Frustrating spins 1 on a 7-site fragment of the face-centred cubic lattice

All 7 sites have spin s = 1. H = Σ J Sᵢ·Sⱼ over 12 bonds:
J = 3 on 1–2, 1–4, 2–3, 2–5, 3–7, 5–6
J = −1 on 2–4, 2–6, 2–7
J = x on 4–6, 4–7, 6–7
As x rises from 0, bound the first point x* at which the ground state's total spin changes.

Bounds are rounded outwards (lower ones down, upper ones up), and the intercepts and slopes of the states' lines are rounded up. Percentages come from the printed bounds.

Write H = A + xB. For x ≤ 0, Lieb–Mattis applies to the sublattices {1,3,5} and {2,4,6,7}, of spins 3×1 = 3 and 4×1 = 4, so S = 1. Let E be the lowest energy with S = 1, and F that of the other 7 sectors. Certified diagonalization (<0.1 s) gives, at x = 0:
S | multiplets | energy ≥ | slope ⟨B⟩ ≤
0 | 36 | −25.238 | −0.611
1 | 91 | −28.221 | 2.200
2 | 105 | −24.913 | 2.480
3 | 84 | −20.300 | 2.654
4 | 49 | −14.272 | 2.854
The 3 sectors left out have energy ≥ −6.827.

Split B into solvable pieces, with S(…) summing spins:
  0.5 S(4,6,7)² ≥ 0
Subtract the squares' s(s+1) terms, 1.5×2 = 3. So B ≥ −3. By Weyl, F ≥ −25.238 − 3x while E's state at x = 0 gives E ≤ −28.22 + 2.2x, so x* ≥ 2.982/5.2 ≥ 0.573.

E and F are concave, so they lie above their chords and below their states' lines ⟨A⟩ + x⟨B⟩. The spin holds while one of E's lines is under F's chords, and has changed once one of F's lines is under E's chords. A coarse scan first finds the spin changed at x = 1.5, so start there.
x = 1.5: E ≥ −25.71 with line −27.139 + 0.954x, and F ≥ −26.383 (S = 0) with line −24.983 − 0.932x.
  −27.139 + 0.954x minus F's chord is −1.901 at 0 and 0.675 at 1.5, so x* ≥ 1.5×1.901/2.576 ≥ 1.10.
  −24.983 − 0.932x minus E's chord is 3.238 at 0 and −0.671 at 1.5, so x* ≤ 1.5×3.238/3.909 ≤ 1.25.
x = 1.2: E ≥ −26.048 with line −27.604 + 1.298x, and F ≥ −26.114 (S = 0) with line −25.081 − 0.86x.
  −27.604 + 1.298x minus F's chord is −2.366 at 0 and 0.0676 at 1.2, so x* ≥ 1.2×2.366/2.4336 ≥ 1.1666.
  −25.081 − 0.86x minus E's chord is 3.14 at 0 and −0.065 at 1.2, so x* ≤ 1.2×3.14/3.205 ≤ 1.1757.
x = 1.17: E ≥ −26.0872 with line −27.6424 + 1.3294x, and F ≥ −26.088 (S = 0) with line −25.0898 − 0.853x.
  −27.6424 + 1.3294x minus F's chord is −2.4044 at 0 and 0.000998 at 1.17, so x* ≥ 1.17×2.4044/2.405398 ≥ 1.1695.
  −25.0898 − 0.853x minus E's chord is 3.1312 at 0 and −0.00061 at 1.17, so x* ≤ 1.17×3.1312/3.13181 ≤ 1.1698.

So 1.1695 ≤ x* ≤ 1.1698. The width is 0.026% of the lower end, and Weyl's bound reached 49% of that end. To first order in x, S = 0 would cross at (−25.238 + 28.221)/(2.2 + 0.611) ≈ 1.06. Classical spins start to cant near 0.833. Further diagonalization finds a ground state with S = 0 at x = 1.18, 1.5, 2, 3 and 5; S = 1 at x = 10.